Raising a lower bound one operator at a time: the π electrons of acrylic acid with its C3–O5–H9 angle at 180°

Acrylic acid (C₃H₄O₂, SMILES C=CC(=O)O, with its heavy atoms numbered from the left), with its C3–O5–H9 angle set to 180°. Bond lengths in Å: C1–C2 1.32; C3–O4 1.21. We keep 6 electrons in 5 atom-centred combinations of RHF/6-31G orbitals, and freeze the other 32. They are 1 = p(C1), 2 = p(C2), 3 = p(C3), 4 = p(O4), 5 = p(O5).

Let a_p and b_p remove an up and a down electron from orbital p, and E_pq = a_p†a_q + b_p†b_q. Then H = Σ h_pq E_pq + ½ Σ (pq|rs) (E_pq E_rs − δ_qr E_ps) is defined by these rounded integrals, with h_pq = h_qp and (pq|rs) = (qp|rs) = (rs|pq). Any others are set to zero. That can drop small repulsion integrals, apart from their mean field, which we add to h. With that and the rounding, this H is only a model of the active space. Energies are in millihartree.
h11 = −1346, h22 = −1629, h33 = −1985, h44 = −1942, h55 = −2127, h12 = −139, h13 = 8, h14 = −6, h23 = −104, h24 = 10, h25 = 3, h34 = −154, h35 = −110, h45 = 2
(11|11) = 613, (11|22) = 332, (11|33) = 204, (11|44) = 177, (11|55) = 144, (22|22) = 626, (22|33) = 315, (22|44) = 209, (22|55) = 215, (33|33) = 670, (33|44) = 374, (33|55) = 345, (44|44) = 815, (44|55) = 225, (55|55) = 783
(12|12) = 6, (23|23) = 3, (34|34) = 5, (35|35) = 4
(11|12) = −12, (11|15) = 2, (11|23) = −2, (11|24) = 2, (11|35) = −2, (22|12) = −13, (22|23) = −5, (22|24) = 5, (22|25) = 2, (22|34) = −4, (22|35) = −2, (33|12) = −4, (33|23) = −8, (33|34) = −7, (33|35) = −7, (44|23) = −5, (44|24) = 4, (44|34) = −14, (44|35) = −6, (44|45) = 8, (55|12) = −2, (55|15) = 2, (55|23) = −3, (55|34) = −5, (55|35) = −8, (55|45) = 9

E₀ is the lowest energy of this finite-basis H for 6 electrons with total spin 0. ⟨H⟩ is linear in the moments γ_pq = ⟨E_pq⟩ and Γ(pq|rs) = ⟨E_pq E_rs⟩ − δ_qr γ_ps, the spin-free one- and two-electron reduced density matrices (RDMs). As H is real, we can take the state to be real, with γ_pq = γ_qp and Γ(pq|rs) = Γ(rs|pq) = Γ(qp|sr). Minimizing ⟨H⟩ over all values of the moments that meet a chosen set of necessary conditions is a semidefinite program, and gives a lower bound (the variational 2-RDM method, or bootstrap).

Our operators are the excitations E_pq, the triplet excitations M_pq = √6 b_p†a_q, the singlet pairs S_pq = b_q a_p + b_p a_q, the triplet pairs T_pq = √6 a_q a_p, the hole pairs S† and T†, and c_p = √2 a_p and c†. The square roots only clear fractions. Averaging a state over all directions of its spin leaves γ and Γ unchanged, so we always do so, for trial states too. Then γ and Γ determine the averages of our operators' products. Normal ordering gives
⟨E_pq†E_rs⟩ = δ_pr γ_qs + Γ(qp|rs)
⟨M_pq†M_rs⟩ = 3δ_pr γ_qs − Γ(qp|rs) − 2Γ(qs|rp)
⟨S_pq†S_rs⟩ = Γ(pr|qs) + Γ(ps|qr)
⟨T_pq†T_rs⟩ = Γ(pr|qs) − Γ(ps|qr)
⟨c_p†c_q⟩ = γ_pq
For holes, replace γ_pq by 2δ_pq − γ_pq, and add 2δ_pq w_rs + 2δ_rs w_pq − δ_ps w_rq − δ_rq w_ps to each Γ(pq|rs), where w = δ − γ.

The N-representability conditions that we impose are:
- Sum rules, two for the number of electrons and one for the total spin: Σ γ_pp = 6, Σ_r Γ(pq|rr) = 5γ_pq and Σ_r Γ(pr|rq) = −γ_pq.
- Box bounds: 0 ≤ γ_pp ≤ 2, 0 ≤ Γ(pp|qq) ≤ 4, and any other γ is within ±1 and Γ within ±2.
- ⟨A†A⟩ ≥ 0 for each single operator A above.
- The square O†O has ⟨O†O⟩ ≥ 0 for every real combination O of the operators in a chosen basis, so that their moment matrix ⟨A†B⟩ is positive semidefinite. It has a block for each type of operator, and the constant 1 counts as type E. Complete blocks give the P (S, T), Q (S†, T†) and G (E, M) conditions.

This H is small enough to diagonalize, so we do that first. To make a trial state, we take the main kets of the exact lowest state, and optimize and round their amplitudes. This trial state, which we don't normalize, gives an upper bound. In its kets, pq creates the singlet pair a_p†b_q† + a_q†b_p†, and pp creates a_p†b_p†.
ψ = 100|12 44 55⟩ + 88|12 34 55⟩ + 77|22 44 55⟩ + 63|22 34 55⟩ + 56|11 34 55⟩ + 54|11 44 55⟩ + 36|12 35 44⟩ + 34|12 33 55⟩ − 31|12 33 45⟩ + 30|13 44 55⟩ − 26|14 33 55⟩ + 26|22 35 44⟩ + 24|23 44 55⟩ + 22|11 33 55⟩ + 22|22 33 55⟩ + 21|11 35 44⟩ − 20|11 33 45⟩ − 20|22 33 45⟩ − 17|24 33 55⟩ − 15|14 22 55⟩ + 9|11 24 55⟩ − 9|15 33 44⟩ − 8|14 23 55⟩ + 7|12 33 44⟩ − 7|25 33 44⟩ + 6|13 22 45⟩ − 5|15 22 44⟩ + 5|22 33 44⟩ − 4|11 23 45⟩ + 4|11 25 44⟩ + 4|11 33 44⟩ − 4|13 22 55⟩ + 4|33 44 55⟩
Its energy is U ≈ −7450.461, and its correlation energy, counted from the determinant of its most occupied natural orbitals, is 56. The orbitals hold 0.93, 1.03, 0.81, 1.37 and 1.86 electrons. By the gap we mean U minus the lower bound, and by a gain or loss a rise or fall of the lower bound. We also solve with complete blocks beforehand, and use that bound and E₀ to judge our progress and decide when to stop.

We start with the operators that act only within orbitals {1, 2, 3, 4}:
Block E: all but E15, E25, E35, E45, E51, E52, E53, E54 and E55
Block M: all but M15, M25, M35, M45, M51, M52, M53, M54 and M55
Block S: all but S15, S25, S35, S45 and S55
Block S†: all but S15†, S25†, S35†, S45† and S55†
Block T: all but T15, T25, T35 and T45
Block T†: all but T15†, T25†, T35† and T45†
Block c: all but c5
Block c†: all but c5†
The bound is then −7798.

At each step we look for single operators or small groups that would rule out the current minimizer, and shortlist them, mainly by cheap estimates that use ψ. We try each candidate by solving again, and keep the one that raises the bound most per operator. Those that we show or work through are picked afterwards: the winner, and a sample that favours large gains and violations. Choices are made before rounding, and ties or very near ties are broken arbitrarily. Gains, losses and computed bounds follow from the rounded gaps, so a very small gain or loss shows as zero. Moments, matrix entries, weights and other diagnostics are each rounded from unrounded values, so they can disagree in the last digits, or show as zero when small. Numbers are computed in floating point unless they are called proved. Proved bounds are rounded outwards, and the windows between them come from the printed numbers, as do percentages. By the minimizer we mean the optimal moments, taken near their analytic centre if they aren't unique.

The dual solution is a certificate: it writes ⟨H⟩ as the bound plus nonnegative terms, such as weighted squares. A term's slack is its value in ψ, so the slacks add up to the gap and show where the bound, or ψ, falls short. In a tight certificate, an operator's square can therefore have a large weight only if the operator nearly annihilates ψ. A certificate's split into squares isn't unique, so squares that we quote in different places can come from different splits.

Step 1. The gap is 348. We try 41 candidates, and show 13.
(a) The minimizer has Γ(11|15) = −2 (−0.04 in ψ; coefficient 4 in ⟨H⟩, counting every term with this moment), γ11 = 0.92, Γ(11|11) = 0.22, Γ(11|55) = 1.84 and Γ(15|51) = −0.92. For O = M51 − 0.8 M11,
⟨O†O⟩ = [3γ11 − 2Γ(11|55) − Γ(15|51)] + 0.64[3γ11 − 3Γ(11|11)] + 4.8Γ(11|15) = 0.00 + 1.34 − 9.60 = −8.26, against 1.3 in ψ.
Adding M51 would constrain Γ(11|15), whose box-bound term has slack 8. It gains 12. The new minimizer satisfies this square mainly by moving Γ(11|15) from −2 to −0.01.
(b) The minimizer has γ45 = −1 (−0.27 in ψ; coefficient 4 in ⟨H⟩), γ44 = 1.28 and γ55 = 2.00. For O = c5† − 0.7 c4†,
⟨O†O⟩ = [2 − γ55] + 0.49[2 − γ44] + 1.4γ45 = 0.00 + 0.35 − 1.40 = −1.05, against 0.07 in ψ.
Adding c5† would constrain γ35, γ25 and γ45, whose box-bound terms have slack 145 + 6 + 3 = 154. It gains 194.
(c) The minimizer has γ35 = 1 (0.40 in ψ; coefficient −220 in ⟨H⟩), γ33 = 0.78 and γ34 = 0.85. For O = c3 − 0.8 c4 − 0.7 c5,
⟨O†O⟩ = γ33 + 0.64γ44 + 0.49γ55 − 1.6γ34 − 1.4γ35 + 1.12γ45 = 0.78 + 0.82 + 0.98 − 1.36 − 1.40 − 1.12 = −1.30, against 0.47 in ψ.
Adding c5 would constrain γ35, γ25 and γ45, whose box-bound terms have slack 145 + 6 + 3 = 154. It gains 18.
Gains from other candidates: E35 → 27; E35 and E53 → 256; E35, E53 and E55 → 256; E45 → 33; E53 → 212; M15 → 12; M54 → 57; S35 and S55 → 41; S45† → 16; T35 → 0.
We keep E53, which moves an electron from p(C3) to p(O5).

In tables, O combines the new operators, and perhaps some already in the basis, so that its square has a negative average at the minimizer.

Step 2. The gap is 136.2. We try 38 candidates, and show 10.
Terms with most slack, taking at most one from each block: the square of E53 + 0.1 E11 + 0.05 E22 − 0.8 + … with weight 208 has 25; 14(2 + Γ(45|55)) has 24.
The off-diagonal moments that lower the minimizer's energy most, relative to ψ, are γ35 = 0.65 (0.40 in ψ; coefficient −220 in ⟨H⟩), Γ(45|55) = −2 (−0.26 in ψ; coefficient 18 in ⟨H⟩) and Γ(44|45) = −2 (−0.21 in ψ; coefficient 16 in ⟨H⟩).
The minimizer has Γ(22|25) = −2 (0.00 in ψ; coefficient 4 in ⟨H⟩), Γ(22|22) = 0.34, Γ(22|55) = 1.80 and Γ(25|52) = −0.98. For O = S22 + S25,
⟨O†O⟩ = 2Γ(22|22) + [Γ(22|55) + Γ(25|52)] + 4Γ(22|25) = 0.68 + 0.82 − 8.00 = −6.50, against 1.6 in ψ.
Adding S25 would constrain Γ(22|25) and Γ(24|52), whose box-bound terms have slack 8 + 7 = 15. It gains 8.9.
Other candidates:
add | O | ⟨O†O⟩ | in ψ | gain
E35 | E53 + 0.9 E35 − 0.6 E33 | −3.8 | 0.82 | 44.2
E45 | E45 − 0.7 E41 + 0.5 E44 | −3.8 | 1.1 | 42.1
E54 | E54 − 0.8 E14 − 0.6 E24 | −4.0 | 0.13 | 63.5
M45 | M45 + 0.8 M11 + 0.8 M22 | −13 | 1.8 | 39.7
M51 | M51 − 0.9 M11 | −8.8 | 1.7 | 10.9
M54 | M54 − 0.9 M44 | −8.9 | 0.48 | 42.1
S45 | S44 + S45 | −5.1 | 2.1 | 32.3
S45† | S14† − S45† | −6.1 | 0.37 | 31.6
T35 | T13 − T23 + 0.9 T35 | −3.1 | 1.8 | 0.0
We keep E54, which moves an electron from p(O4) to p(O5). The new certificate has E54 in the square of E53 − 0.51 E54 + 0.35 E11 − 1.85 + …, with weight 50, and its cross terms with E54 supply −51 of the coefficient −308 of γ34 in ⟨H⟩.

Step 3. The gap is 72.7. We try 40 candidates, and show 8.
Slack in each block or other part of the certificate, leaving out any that rounds to zero: box bounds 33, single operators 1, E 31, M 2, S 4, S† 2.
(a) The minimizer has Γ(11|15) = −1.43 (−0.04 in ψ; coefficient 4 in ⟨H⟩), γ15 = 0.63 (−0.09 in ψ; coefficient 0 in ⟨H⟩), γ11 = 0.94, γ55 = 1.73, Γ(11|11) = 0.23, Γ(11|55) = 1.61 and Γ(15|51) = −0.73. For O = M11 − M15,
⟨O†O⟩ = [3γ11 − 3Γ(11|11)] + [3γ55 − 2Γ(11|55) − Γ(15|51)] − 2[3γ15 − 3Γ(11|15)] = 2.13 + 2.70 − 12.36 = −7.53, against 5.4 in ψ.
Adding M15 would constrain Γ(12|25), γ25, Γ(15|44), Γ(15|33) and Γ(15|22), whose box-bound terms have slack 7 + 6 + 1 + 1 + 1 = 16. It gains 7.3.
(b) The minimizer has Γ(22|25) = −2 (0.00 in ψ; coefficient 4 in ⟨H⟩), Γ(22|22) = 0.34, Γ(22|55) = 1.76 and Γ(25|52) = −0.95. For O = S22 + S25,
⟨O†O⟩ = 2Γ(22|22) + [Γ(22|55) + Γ(25|52)] + 4Γ(22|25) = 0.68 + 0.81 − 8.00 = −6.51, against 1.6 in ψ.
Adding S25 would constrain Γ(22|25), Γ(12|25) and Γ(15|22), whose box-bound terms have slack 8 + 7 + 1 = 16. It gains 12.2.
(c) The minimizer has Γ(35|35) = −2 (0.04 in ψ; coefficient 4 in ⟨H⟩), γ33 = 0.92, γ35 = 0.68, Γ(33|33) = 0.25, Γ(33|35) = 0.66 and Γ(35|53) = −0.45. For O = E53 + 0.9 E35 − 0.6 E33,
⟨O†O⟩ = [γ33 + Γ(35|53)] + 0.81[γ55 + Γ(35|53)] + 0.36[γ33 + Γ(33|33)] + 1.8Γ(35|35) − 1.2Γ(33|35) − 1.08[γ35 + Γ(33|35)] = 0.47 + 1.04 + 0.42 − 3.60 − 0.79 − 1.45 = −3.91, against 0.82 in ψ.
Adding E35 would constrain Γ(35|35) and γ25, whose box-bound terms have slack 8 + 6 = 14. It gains 46.8.
Gains from other candidates: M35 → 21.5; M51, M52 and M55 → 23.4; M54 → 17.6; S25† → 8.0; c5† → 27.5.
We keep E35, which moves an electron from p(O5) to p(C3).

Step 4. The gap is 25.90. We try 35 candidates, and show 8.
Slack by part: box bounds 15.9, single operators 0.9, E 5.4, M 1.1, S 1.8, S† 0.7, T† 0.1.
Terms with most slack: 4.0(2 + Γ(22|25)) has 8; 4.0(2 − Γ(12|25)) has 8; the square of E53 − 0.37 E54 + 0.36 E22 − 1.28 + … with weight 75 has 2.2.
Off the diagonal, the energy is lowered most by Γ(22|25) = −2 (0.00 in ψ; coefficient 4 in ⟨H⟩), γ35 = 0.43 (0.40 in ψ; coefficient −220 in ⟨H⟩), γ23 = 0.273 (0.246 in ψ; coefficient −208 in ⟨H⟩) and Γ(11|15) = −1.12 (−0.04 in ψ; coefficient 4 in ⟨H⟩).
The minimizer has Γ(15|33) = 0.61 (−0.09 in ψ; coefficient 0 in ⟨H⟩). For A = M33, B = M34, C = M31 and D = M35,
⟨A†A⟩ = 3γ33 − 3Γ(33|33) = 1.84
⟨A†B⟩ = 3γ34 − 3Γ(33|34) = 1.51, ⟨B†B⟩ = 3γ44 − 2Γ(33|44) − Γ(34|43) = 2.04
⟨A†C⟩ = 3γ13 − 3Γ(13|33) = 0.14, ⟨B†C⟩ = 3γ14 − Γ(13|34) − 2Γ(14|33) = −0.37, ⟨C†C⟩ = 3γ11 − 2Γ(11|33) − Γ(13|31) = 1.65
⟨A†D⟩ = 3γ35 − 3Γ(33|35) = 0.68, ⟨B†D⟩ = 3γ45 − 2Γ(33|45) − Γ(34|53) = −0.75, ⟨C†D⟩ = 3γ15 − Γ(13|35) − 2Γ(15|33) = −1.54, ⟨D†D⟩ = 3γ55 − 2Γ(33|55) − Γ(35|53) = 3.19
So O = A − B − 0.9C − 0.8D has ⟨O†O⟩ = −1.2, against 1.1 in ψ.
Adding M35 gains 2.28.
Other candidates:
add | O | ⟨O†O⟩ | in ψ | gain
E25 | E25 − 0.8 E21 + 0.8 E22 | −5.3 | 1.1 | 13.94
E52 | E52 + 0.7 E22 | −2.1 | 0.74 | 15.02
M25 | M22 − 0.9 M25 | −6.3 | 4.4 | 4.63
M45 | M41 + 0.7 M45 + 0.4 M31 | −1.3 | 1.0 | 1.18
M52 | M52 − 0.9 M22 | −8.8 | 1.9 | 6.95
S25 | S22 + S25 | −6.4 | 1.6 | 8.85
S25† | S25† + 0.9 S22† | −6.5 | 0.66 | 8.09
We keep E52, which moves an electron from p(C2) to p(O5). Since E52 puts an electron into the nearly full p(O5), it nearly annihilates ψ, and its square averages to only 0.073 there. The new certificate has E52 in the square of E52 − 0.44 E53 + 0.16 E22 + 0.22 + …, with weight 13, and its cross terms with E52 supply all of the coefficient 4 of Γ(22|25) in ⟨H⟩.

Step 5. The gap is 10.88. We try 32 candidates.
Slack by part: single operators 0.9, E 6.9, M 0.9, S 1.6, S† 0.5, T† 0.1.
Terms with most slack: the square of E53 + 0.44 E22 − 0.39 E54 − 0.82 + … with weight 38 has 2.6; the square of S34 − 0.78 S33 − 0.61 S44 + 0.21 S13 + … with weight 36 has 1.5.
Off the diagonal, the energy is lowered most by γ35 = 0.43 (0.40 in ψ; coefficient −220 in ⟨H⟩), γ23 = 0.270 (0.246 in ψ; coefficient −208 in ⟨H⟩), Γ(44|45) = −0.42 (−0.21 in ψ; coefficient 16 in ⟨H⟩) and Γ(11|15) = −0.24 (−0.04 in ψ; coefficient 4 in ⟨H⟩).
As a check, we then solve for each operator not yet in block E, with these gains: E15 → 0.35; E25 → 2.26; E45 → 2.47; E51 → 4.89; E55 → 0.00.
And for each not yet in block M: M15 → 2.02; M25 → 0.73; M35 → 3.22; M45 → 1.39; M51 → 0.22; M52 → 2.57; M53 → 3.92; M54 → 2.76; M55 → 0.00.
And for each not yet in block S: S15 → 1.86; S25 → 1.39; S35 → 0.16; S45 → 2.12; S55 → 0.00.
And for each not yet in block S†: S15† → 4.77; S25† → 0.68; S35† → 0.71; S45† → 1.39; S55† → 0.71.
And for each not yet in block T: T15 → 1.51; T25 → 0.00; T35 → 0.00; T45 → 0.00.
And for each not yet in block T†: T15† → 0.63; T25† → 2.60; T35† → 1.45; T45† → 1.96.
And for each not yet in block c†: c5† → 0.39.
The best of these is also the best of our candidates. We keep E51, which moves an electron from p(C1) to p(O5). The operator E51 + 0.3 E31 puts an electron into the combination of orbitals φ5 + 0.3φ3 (where φ_p is orbital p), which already holds 1.99 electrons. So its square averages to only 0.0073 in ψ, against 0.070 for E51 alone. The new certificate has E51 in the square of E51 + 0.36 E31 − 0.1 E41 − 0.07 E54 + …, with weight 57, and its cross terms with E51 supply −7.5 of the coefficient −12 of γ14 in ⟨H⟩.

If a square averages to −v at the minimizer, forcing it up to zero should raise the bound by about kv²/2, where k is its stiffness. A new operator often gains more than that, since it allows other squares too. One extra solve gives the stiffness of every square: 1/k = gᵀ(∇²Φ)⁻¹g, where g is the gradient of that average with respect to the independent moments, and Φ = −μ Σ log det is the interior-point solver's barrier, summed over the blocks and scalar inequalities, at the central path's point with μ = gap/200. These estimates can be a poor guide, so we leave them out at steps where box bounds account for much of the gap.

Step 6. The gap is 5.99. We try 26 candidates, and show 13.
(a) The minimizer has Γ(33|44) = 0.892 (0.861 in ψ) and γ35 = 0.421 (0.396 in ψ; coefficient −220 in ⟨H⟩). For A = M43, B = M45, C = M34 and D = M42,
⟨A†A⟩ = 3γ33 − 2Γ(33|44) − Γ(34|43) = 0.4409
⟨A†B⟩ = 3γ35 − Γ(34|45) − 2Γ(35|44) = 0.503, ⟨B†B⟩ = 3γ55 − 2Γ(44|55) − Γ(45|54) = 1.705
⟨A†C⟩ = −3Γ(34|34) = −0.552, ⟨B†C⟩ = −3Γ(34|54) = 0.272, ⟨C†C⟩ = 3γ44 − 2Γ(33|44) − Γ(34|43) = 2.068
⟨A†D⟩ = 3γ23 − 2Γ(23|44) − Γ(24|43) = 0.291, ⟨B†D⟩ = 3γ25 − Γ(24|45) − 2Γ(25|44) = −0.042, ⟨C†D⟩ = −3Γ(24|34) = 0.066, ⟨D†D⟩ = 3γ22 − 2Γ(22|44) − Γ(24|42) = 1.007
So O = A − 0.35B + 0.3C − 0.3D has ⟨O†O⟩ = −0.0092, against 0.010 in ψ.
Adding M45 would give the enlarged matrix the lowest eigenvalue −0.018, whose eigenvector's square has stiffness 550, which suggests a gain of 0.09. It gains 0.27.
(b) The minimizer has Γ(55|55) = 1.69 (1.73 in ψ) and Γ(45|45) = 0 (0.014 in ψ; coefficient 0 in ⟨H⟩). For A = S55†, B = S44† and C = S34†,
⟨A†A⟩ = 4 − 4γ55 + 2Γ(55|55) = 0
⟨A†B⟩ = 2Γ(45|45) = 0, ⟨B†B⟩ = 4 − 4γ44 + 2Γ(44|44) = 0.13
⟨A†C⟩ = 2Γ(35|45) = −0.12, ⟨B†C⟩ = −2γ34 + 2Γ(34|44) = −0.35, ⟨C†C⟩ = 2 − γ33 − γ44 + Γ(33|44) + Γ(34|43) = 0.95
So O = A + 0.8B + 0.4C has ⟨O†O⟩ = −0.085, against 0.0013 in ψ.
Adding S55† would give eigenvalue −0.071 and stiffness 0.012, so we expect less than 0.01. It gains 0.62.
Gains from other candidates: E45 → 0.28; M52 → 0.10; S25 → 0.22; S35 → 0.27; S45 → 0.48; S55 → 0.00; S15† → 0.11; S25† → 0.20; S35† → 0.25; T15† → 0.09; T25† → 0.01.
We keep S55†, which puts a singlet pair into p(O5). To see why S55† and S33† go together, note that S55†|12 33 44⟩ = S33†|12 44 55⟩. These kets have amplitudes 7 and 100 in ψ, so they cancel in S55† − 0.07 S33†. Its square averages to 0.00014 in ψ, against 0.0056 for S55† alone. The new certificate has S55† in the square of S55† − 0.03 S33† + …, with weight 184.

Step 7. The gap is 5.37. We try 27 candidates.
Terms with most slack: the square of E53 + 0.63 E33 − 0.56 E11 − 0.43 E22 + … with weight 70 has 0.9; the square of S34 − 0.87 S33 − 0.57 S44 + 0.32 S23 + … with weight 17 has 0.7; the square of S55† + 0.66 S12† + 0.56 S11† + 0.52 S22† + … with weight 26 has 0.5.
Off the diagonal, the energy is lowered most by γ35 = 0.414 (0.396 in ψ; coefficient −220 in ⟨H⟩), γ23 = 0.264 (0.246 in ψ; coefficient −208 in ⟨H⟩), Γ(35|44) = 0.658 (0.627 in ψ; coefficient −12 in ⟨H⟩) and Γ(45|55) = −0.280 (−0.260 in ψ; coefficient 18 in ⟨H⟩).
As a check, we then solve for each operator not yet in block E, with these gains: E15 → 0.32; E25 → 0.38; E45 → 0.79; E55 → 0.00.
And for each not yet in block M: M15 → 0.04; M25 → 0.07; M35 → 0.09; M45 → 0.34; M51 → 0.08; M52 → 0.10; M53 → 0.33; M54 → 0.29; M55 → 0.00.
And for each not yet in block S: S15 → 0.13; S25 → 0.24; S35 → 0.22; S45 → 0.34; S55 → 0.05.
And for each not yet in block S†: S15† → 0.13; S25† → 0.20; S35† → 0.83; S45† → 0.10.
And for each not yet in block T†: T15† → 0.10; T25† → 0.03; T35† → 0.07; T45† → 0.02.
The best of these is also the best of our candidates. We keep S35†, which puts a singlet pair into p(C3) and p(O5). The operator S35† + 0.3 S33† puts an electron into the combination of orbitals φ5 + 0.3φ3, which already holds 1.99 electrons. So its square averages to only 0.0055 in ψ, against 0.15 for S35† alone. The new certificate has S35† in the square of S55† + 0.83 S35† + 0.52 S33† + 0.34 S34† + …, with weight 42, and its cross terms with S35† supply −212 of the coefficient −220 of γ35 in ⟨H⟩.

Step 8. The gap is 4.54. We try 28 candidates, and show 13.
Slack by part: E 2.05, M 0.73, S 0.72, S† 0.95, T† 0.09.
(a) The minimizer has Γ(33|44) = 0.877 (0.861 in ψ) and γ23 = 0.263 (0.246 in ψ; coefficient −208 in ⟨H⟩). For A = M43, B = M44, C = M45 and D = M42,
⟨A†A⟩ = 3γ33 − 2Γ(33|44) − Γ(34|43) = 0.442
⟨A†B⟩ = 3γ34 − 3Γ(34|44) = 0.529, ⟨B†B⟩ = 3γ44 − 3Γ(44|44) = 1.710
⟨A†C⟩ = 3γ35 − Γ(34|45) − 2Γ(35|44) = 0.513, ⟨B†C⟩ = 3γ45 − 3Γ(44|45) = −0.197, ⟨C†C⟩ = 3γ55 − 2Γ(44|55) − Γ(45|54) = 1.721
⟨A†D⟩ = 3γ23 − 2Γ(23|44) − Γ(24|43) = 0.288, ⟨B†D⟩ = 3γ24 − 3Γ(24|44) = −0.054, ⟨C†D⟩ = 3γ25 − Γ(24|45) − 2Γ(25|44) = −0.045, ⟨D†D⟩ = 3γ22 − 2Γ(22|44) − Γ(24|42) = 1.02
So O = A − 0.4B − 0.34C − 0.3D has ⟨O†O⟩ = −0.014, against 0.0059 in ψ.
Adding M45 would give eigenvalue −0.020 and stiffness 1300, so we expect 0.26. It gains 0.50.
(b) The minimizer has Γ(12|52) = −0.034 (−0.015 in ψ; coefficient 0 in ⟨H⟩). For A = M21, B = M52 and C = M11,
⟨A†A⟩ = 3γ11 − 2Γ(11|22) − Γ(12|21) = 0.792
⟨A†B⟩ = −3Γ(12|52) = 0.1026, ⟨B†B⟩ = 3γ22 − 2Γ(22|55) − Γ(25|52) = 0.236
⟨A†C⟩ = −3Γ(11|12) = −1.1579, ⟨B†C⟩ = −Γ(11|25) − 2Γ(12|51) = 0.159, ⟨C†C⟩ = 3γ11 − 3Γ(11|11) = 2.096
So O = A − 0.8B + 0.6C has ⟨O†O⟩ = −0.0087, against 0.034 in ψ.
Adding M52 would give eigenvalue −0.036 and stiffness 55, so we expect 0.04. It gains 0.06.
Gains from other candidates: E25 → 0.37; E45 → 0.46; M15 → 0.06; M35 → 0.10; M51 → 0.07; S35 → 0.44; S35, S45 and S55 → 0.95; S45† → 0.19; T15, T25 and T45 → 0.00; T15 and T45 → 0.00; T25 → 0.00.
We keep M45, which moves an electron from p(O5) to p(O4) and flips its spin. The new certificate has M45 in the square of M44 − 0.96 M43 + 0.62 M11 + 0.31 M45 + …, with weight 25, and its cross terms with M45 supply −44 of the coefficient −220 of γ35 in ⟨H⟩.

Step 9. The gap is 4.04. We try 24 candidates, and show 7.
add | lowest eigenvector of the enlarged matrix | eigenvalue −v | eigenvector's square in ψ | k | kv²/2 | gain
E45 | 0.4 E44 + 0.4 E45 − 0.4 E43 − 0.3 E11 + … | −0.016 | 0.0069 | 1100 | 0.14 | 0.55
M52 | 0.6 M52 − 0.6 M21 − 0.4 M11 − 0.2 M31 + … | −0.013 | 0.0090 | 57 | <0.01 | 0.03
M53 | 0.7 M53 + 0.3 M44 − 0.3 M12 − 0.3 M22 + … | −0.032 | 0.012 | 390 | 0.20 | 0.41
M54 | 0.8 M54 − 0.3 M21 + 0.3 M41 + 0.3 M32 + … | −0.032 | 0.021 | 240 | 0.12 | 0.35
S35 | 0.7 S33 − 0.5 S34 + 0.2 S44 − 0.2 S35 + … | −0.0073 | 0.014 | 10000 | 0.27 | 0.22
S45† | 0.7 S45† − 0.6 S33† − 0.2 S22† − 0.2 S34† + … | −0.017 | 0.0022 | 840 | 0.12 | 0.14
T25 | 0.9 T12 − 0.3 T23 + 0.2 T24 + 0.08 T25 + … | −0.0019 | 0.0066 | 3400 | 0.01 | 0.01
We keep E45, which moves an electron from p(O5) to p(O4). The operator E45 + 0.7 E35 puts an electron into the bonding combination of p(O4) and p(C3), φ4 + 0.7φ3, which already holds 1.93 electrons. So its square averages to only 0.10 in ψ, against 0.69 for E45 alone. The new certificate has E45 in the square of E33 + 0.76 E43 − 0.34 E45 − 1.57 + …, with weight 39.

Step 10. The gap is 3.49. We try 25 candidates, and show 7.
Terms with most slack: the square of E33 − 0.97 E11 − 0.64 E22 − 0.47 E32 + … with weight 80 has 0.5; the square of S55† + 0.84 S12† + 0.76 S22† + 0.57 S11† + … with weight 26 has 0.42; the square of M11 + 0.65 M22 + 0.6 M44 + 0.54 M21 + … with weight 40 has 0.27.
(a) The minimizer has γ23 = 0.264 (0.246 in ψ; coefficient −208 in ⟨H⟩) and Γ(25|53) = −0.257 (−0.240 in ψ; coefficient 0 in ⟨H⟩). For A = S25†, B = S35†, C = S33† and D = S23†,
⟨A†A⟩ = 2 − γ22 − γ55 + Γ(22|55) + Γ(25|52) = 0.057
⟨A†B⟩ = −γ23 + Γ(23|55) + Γ(25|53) = −0.0278, ⟨B†B⟩ = 2 − γ33 − γ55 + Γ(33|55) + Γ(35|53) = 0.172
⟨A†C⟩ = 2Γ(23|53) = 0.055, ⟨B†C⟩ = −2γ35 + 2Γ(33|35) = −0.442, ⟨C†C⟩ = 4 − 4γ33 + 2Γ(33|33) = 1.14
⟨A†D⟩ = −γ35 + Γ(22|35) + Γ(23|52) = −0.192, ⟨B†D⟩ = −γ25 + Γ(23|35) + Γ(25|33) = 0.099, ⟨C†D⟩ = −2γ23 + 2Γ(23|33) = −0.311, ⟨D†D⟩ = 2 − γ22 − γ33 + Γ(22|33) + Γ(23|32) = 0.67
So O = A + 0.9B + 0.4C + 0.3D has ⟨O†O⟩ = −0.022, against 0.014 in ψ.
Adding S25† would give eigenvalue −0.017 and stiffness 1200, so we expect 0.17. It gains 0.30.
(b) The minimizer has Γ(12|52) = −0.039 (−0.015 in ψ; coefficient 0 in ⟨H⟩). For A = M21, B = M52 and C = M11,
⟨A†A⟩ = 3γ11 − 2Γ(11|22) − Γ(12|21) = 0.790
⟨A†B⟩ = −3Γ(12|52) = 0.118, ⟨B†B⟩ = 3γ22 − 2Γ(22|55) − Γ(25|52) = 0.239
⟨A†C⟩ = −3Γ(11|12) = −1.158, ⟨B†C⟩ = −Γ(11|25) − 2Γ(12|51) = 0.164, ⟨C†C⟩ = 3γ11 − 3Γ(11|11) = 2.09
So O = A − 0.8B + 0.6C has ⟨O†O⟩ = −0.040, against 0.034 in ψ.
Adding M52 would give eigenvalue −0.048 and stiffness 64, so we expect 0.07. It gains 0.18.
Gains from other candidates: M51 → 0.08; S25 → 0.23; S35 → 0.16; T15† → 0.07; T35† → 0.03.
We keep S25†, which puts a singlet pair into p(C2) and p(O5). The operator S25† + 0.3 S23† puts an electron into the combination of orbitals φ5 + 0.3φ3, which already holds 1.99 electrons. So its square averages to only 0.0035 in ψ, against 0.068 for S25† alone. The new certificate has S25† in the square of S25† + 0.31 S23† + 0.23 S35† + 0.1 S33† + …, with weight 48.

Step 11. The gap is 3.19. We try 24 candidates, and show 12.
Slack by part: E 1.59, M 0.62, S 0.19, S† 0.76, T† 0.03.
(a) The minimizer has Γ(15|32) = −0.221 (−0.197 in ψ; coefficient 0 in ⟨H⟩) and Γ(33|55) = 1.445 (1.432 in ψ). For A = M53, B = M12, C = M11 and D = M33,
⟨A†A⟩ = 3γ33 − 2Γ(33|55) − Γ(35|53) = 0.1678
⟨A†B⟩ = −Γ(12|35) − 2Γ(15|32) = 0.0661, ⟨B†B⟩ = 3γ22 − 2Γ(11|22) − Γ(12|21) = 1.091
⟨A†C⟩ = −Γ(11|35) − 2Γ(13|51) = 0.0026, ⟨B†C⟩ = 3γ12 − 3Γ(11|12) = 1.471, ⟨C†C⟩ = 3γ11 − 3Γ(11|11) = 2.091
⟨A†D⟩ = −3Γ(33|35) = −0.536, ⟨B†D⟩ = −Γ(12|33) − 2Γ(13|32) = −0.040, ⟨C†D⟩ = −Γ(11|33) − 2Γ(13|31) = 0.100, ⟨D†D⟩ = 3γ33 − 3Γ(33|33) = 1.82
So O = A − 0.5B + 0.36C + 0.26D has ⟨O†O⟩ = −0.0088, against 0.0094 in ψ.
Adding M53 would give eigenvalue −0.025 and stiffness 280, so we expect 0.09. It gains 0.28.
(b) The minimizer has γ33 = 0.821 (0.814 in ψ) and Γ(24|35) = 0.000 (−0.012 in ψ; coefficient 0 in ⟨H⟩). For A = S45†, B = S33† and C = S23†,
⟨A†A⟩ = 2 − γ44 − γ55 + Γ(44|55) + Γ(45|54) = 0.1128
⟨A†B⟩ = 2Γ(34|35) = 0.3499, ⟨B†B⟩ = 4 − 4γ33 + 2Γ(33|33) = 1.146
⟨A†C⟩ = Γ(24|35) + Γ(25|34) = −0.012, ⟨B†C⟩ = −2γ23 + 2Γ(23|33) = −0.315, ⟨C†C⟩ = 2 − γ22 − γ33 + Γ(22|33) + Γ(23|32) = 0.67
So O = A − 0.34B − 0.1C has ⟨O†O⟩ = −0.0050, against 0.0011 in ψ.
Adding S45† would give eigenvalue −0.016 and stiffness 870, so we expect 0.11. It gains 0.24.
Gains from other candidates: E25 → 0.21; M25 → 0.03; M52 → 0.20; M52, M53 and M54 → 0.74; M54 → 0.17; S15 → 0.10; S35 → 0.08; S55 → 0.01; T25† → 0.01; T35† → 0.11.
We keep M53, which moves an electron from p(C3) to p(O5) and flips its spin. The operator M53 + 0.3 M33 puts an electron into the combination of orbitals φ5 + 0.3φ3, which already holds 1.99 electrons. So its square averages to only 0.0089 in ψ, against 0.18 for M53 alone. The new certificate has M53 in the square of M53 + 0.47 M33 + 0.28 M11 + 0.11 M44 + …, with weight 46, and its cross terms with M53 supply −10 of the coefficient −12 of Γ(35|44) in ⟨H⟩.

Step 12. The gap is 2.907. We try 24 candidates.
As a check, we then solve for each operator not yet in block E, with these gains: E15 → 0.155; E25 → 0.190; E55 → 0.000.
And for each not yet in block M: M15 → 0.023; M25 → 0.021; M35 → 0.165; M51 → 0.193; M52 → 0.151; M54 → 0.172; M55 → 0.000.
And for each not yet in block S: S15 → 0.058; S25 → 0.115; S35 → 0.009; S45 → 0.055; S55 → 0.001.
And for each not yet in block S†: S15† → 0.105; S45† → 0.225.
And for each not yet in block T: T15 → 0.000; T25 → 0.000; T35 → 0.000; T45 → 0.005.
And for each not yet in block T†: T15† → 0.087; T25† → 0.021; T35† → 0.104; T45† → 0.014.
The best of these is also the best of our candidates. We keep S45†, which puts a singlet pair into p(O4) and p(O5). Note that S45†|12 33 45⟩ = −S44†|12 33 55⟩. These kets have amplitudes −31 and 34 in ψ, so they cancel in S45† − 0.91 S44†. Its square averages to 0.0017 in ψ, against 0.11 for S45† alone. The new certificate has S45† in the square of S44† + 0.84 S25† − 0.65 S45† + 0.15 S35† + …, with weight 24, and its cross terms with S45† supply −4.7 of the coefficient −10 of Γ(34|55) in ⟨H⟩.

Step 13. The gap is 2.682. We try 25 candidates, and show 10.
(a) The minimizer has γ25 = −0.039 (−0.031 in ψ; coefficient 6 in ⟨H⟩) and Γ(11|55) = 1.716 (1.732 in ψ). For A = T12† and B = T15†,
⟨A†A⟩ = 6 − 3γ11 − 3γ22 + Γ(11|22) − Γ(12|21) = 0.175
⟨A†B⟩ = −3γ25 + Γ(11|25) − Γ(12|51) = 0.199, ⟨B†B⟩ = 6 − 3γ11 − 3γ55 + Γ(11|55) − Γ(15|51) = 0.212
So O = A − 0.9B has ⟨O†O⟩ = −0.011, against 0.0022 in ψ.
Adding T15† would give eigenvalue −0.0078 and stiffness 1300, so we expect 0.040. It gains 0.042.
(b) The minimizer has Γ(34|55) = 1.522 (1.528 in ψ; coefficient −10 in ⟨H⟩) and Γ(44|45) = −0.216 (−0.211 in ψ; coefficient 16 in ⟨H⟩). For A = M54, B = M53, C = M44 and D = M41,
⟨A†A⟩ = 3γ44 − 2Γ(44|55) − Γ(45|54) = 0.2498
⟨A†B⟩ = 3γ34 − 2Γ(34|55) − Γ(35|54) = 0.1978, ⟨B†B⟩ = 3γ33 − 2Γ(33|55) − Γ(35|53) = 0.178
⟨A†C⟩ = −3Γ(44|45) = 0.6468, ⟨B†C⟩ = −2Γ(34|45) − Γ(35|44) = 0.4868, ⟨C†C⟩ = 3γ44 − 3Γ(44|44) = 1.698
⟨A†D⟩ = −3Γ(14|54) = −0.049, ⟨B†D⟩ = −2Γ(13|54) − Γ(14|53) = 0.061, ⟨C†D⟩ = 3γ14 − 3Γ(14|44) = −0.113, ⟨D†D⟩ = 3γ11 − 2Γ(11|44) − Γ(14|41) = 0.82
So O = A − 0.4B − 0.25C + 0.06D has ⟨O†O⟩ = −0.0023, against 0.0036 in ψ.
Adding M54 would give eigenvalue −0.015 and stiffness 240, so we expect 0.027. It gains 0.212.
Gains from other candidates: M52 → 0.079; S25 → 0.063; S35, S45 and S55 → 0.218; S45 → 0.050; S15† → 0.086; T25 and T45 → 0.006; T45 → 0.001; T45† → 0.010.
We keep M54, which moves an electron from p(O4) to p(O5) and flips its spin. Note that M54|12 35 44⟩ = −M34|12 44 55⟩. These kets have amplitudes 36 and 100 in ψ, so they cancel in M54 + 0.36 M34. Its square averages to 0.013 in ψ, against 0.24 for M54 alone. The new certificate has M54 in the square of M54 + 0.35 M44 + 0.32 M34 − 0.18 M53 + …, with weight 56, and its cross terms with M54 supply −61 of the coefficient −308 of γ34 in ⟨H⟩.

Step 14. The gap is 2.470. We try 24 candidates, and show 7.
Terms with most slack: the square of E11 + 0.43 E22 − 0.35 E44 − 0.99 + … with weight 252 has 0.40; the square of S22† + 0.99 S12† + 0.72 S55† + 0.59 S11† + … with weight 24 has 0.33.
add | eigenvector | −v | in ψ | k | kv²/2 | gain
E25 | 0.6 E22 − 0.3 E23 + 0.3 E32 + 0.1 E25 + … | −0.0045 | 0.0076 | 3900 | 0.039 | 0.139
M25 | 0.6 M12 − 0.4 M21 − 0.4 M11 − 0.08 M25 + … | −0.0034 | 0.0090 | 1800 | 0.010 | 0.029
M35 | 0.5 M43 − 0.4 M53 − 0.4 M54 − 0.2 M35 + … | −0.0038 | 0.0053 | 9000 | 0.065 | 0.098
M51 | 0.6 M51 + 0.4 M53 + 0.3 M22 + 0.3 M43 + … | −0.014 | 0.0042 | 520 | 0.051 | 0.069
M52 | 0.7 M52 − 0.4 M11 − 0.3 M22 + 0.3 M54 + … | −0.014 | 0.0043 | 450 | 0.044 | 0.109
S25 | 0.7 S22 − 0.4 S12 − 0.3 S23 + 0.2 S25 + … | −0.010 | 0.014 | 1200 | 0.060 | 0.134
T25† | 0.6 T12† − 0.6 T25† + 0.3 T34† − 0.3 T23† + … | −0.0057 | 0.0034 | 1300 | 0.021 | 0.024
We keep E25, which moves an electron from p(O5) to p(C2).

With 14 operators added, the bound is −7452.792 and the gap is 2.331. We stop here, because little is left to gain in this way.

To judge what completing one block would gain, we can add up kv²/2 over the negative eigenvectors that it would have at the last minimizer:
block | lowest eigenvalue | Σ kv²/2 | gain
E | −0.0056 | 0.042 | 0.066
M | −0.021 | 0.12 | 0.275
S | −0.018 | 0.090 | 0.191
S† | −0.0056 | 0.026 | 0.035
T | −0.0016 | 0.006 | 0.007
T† | −0.013 | 0.10 | 0.169
Completing every block, which gives all of P, Q and G, would leave a gap of 1.856. Adding the T1 and T2 conditions as well, ⟨O†O + OO†⟩ ≥ 0 for every cubic O, would leave 0.556.

To see which of the first 13 choices still matter, we take each out of the final basis in turn:
operators | gain when added | loss if removed now
E53 | 212 | 0.264
E54 | 63.5 | 0.115
E35 | 46.8 | 0.228
E52 | 15.02 | 0.70
E51 | 4.89 | 0.092
S55† | 0.62 | 1.06
S35† | 0.83 | 0.199
M45 | 0.50 | 0.225
E45 | 0.55 | 0.292
S25† | 0.30 | 0.277
M53 | 0.28 | 0.203
S45† | 0.225 | 0.212
M54 | 0.212 | 0.206

Call an orbital full if it holds over 1.5 electrons in ψ, empty if under 0.5, and otherwise half-full. This is what the bound loses when a whole class of operators is taken out of the basis, leaving aside the constant and any linear operators:
block | takes electrons from | puts them into | operators | loss
E | half-full | half-full | 16 | 26.18
E | full | half-full | 3 | 1.12
E | half-full | full | 4 | 1.67
M | half-full | half-full | 16 | 2.13
M | full | half-full | 1 | 0.225
M | half-full | full | 2 | 0.472
S | half-full, half-full | – | 10 | 0.73
S† | – | half-full, half-full | 10 | 2.13
S† | – | full, half-full | 3 | 0.556
S† | – | full, full | 1 | 1.06
T | half-full, half-full | – | 6 | 0.000
T† | – | half-full, half-full | 6 | 0.116

The sum-of-squares certificate for the conditions that we chose, rounded to rational numbers and verified in exact arithmetic, proves E₀ ≥ −7452.793. These are some of its main squares:
weight | operator | slack
337 | E11 + 0.37 E22 + 0.23 E21 − 1.21 + … | 0.31
68 | E33 + 0.61 E43 + 0.54 E53 − 0.75 + … | 0.21
66 | M54 + 0.29 M33 + 0.26 M34 + 0.23 M44 + … | 0.06
41 | M43 − 0.89 M44 − 0.48 M34 − 0.38 M11 + … | 0.27
31 | M11 + 0.72 M21 + 0.46 M22 + 0.22 M53 + … | 0.19
29 | S22† + 0.91 S12† + 0.46 S11† + 0.38 S23† + … | 0.24

With the trial state, we have proved −7452.793 ≤ E₀ ≤ −7450.461, a window of 2.332, or 4.2% of ψ's correlation energy. Our earlier diagonalization gave E₀ ≈ −7451.017, so the lower bound is off by 1.776 and the upper by 0.556.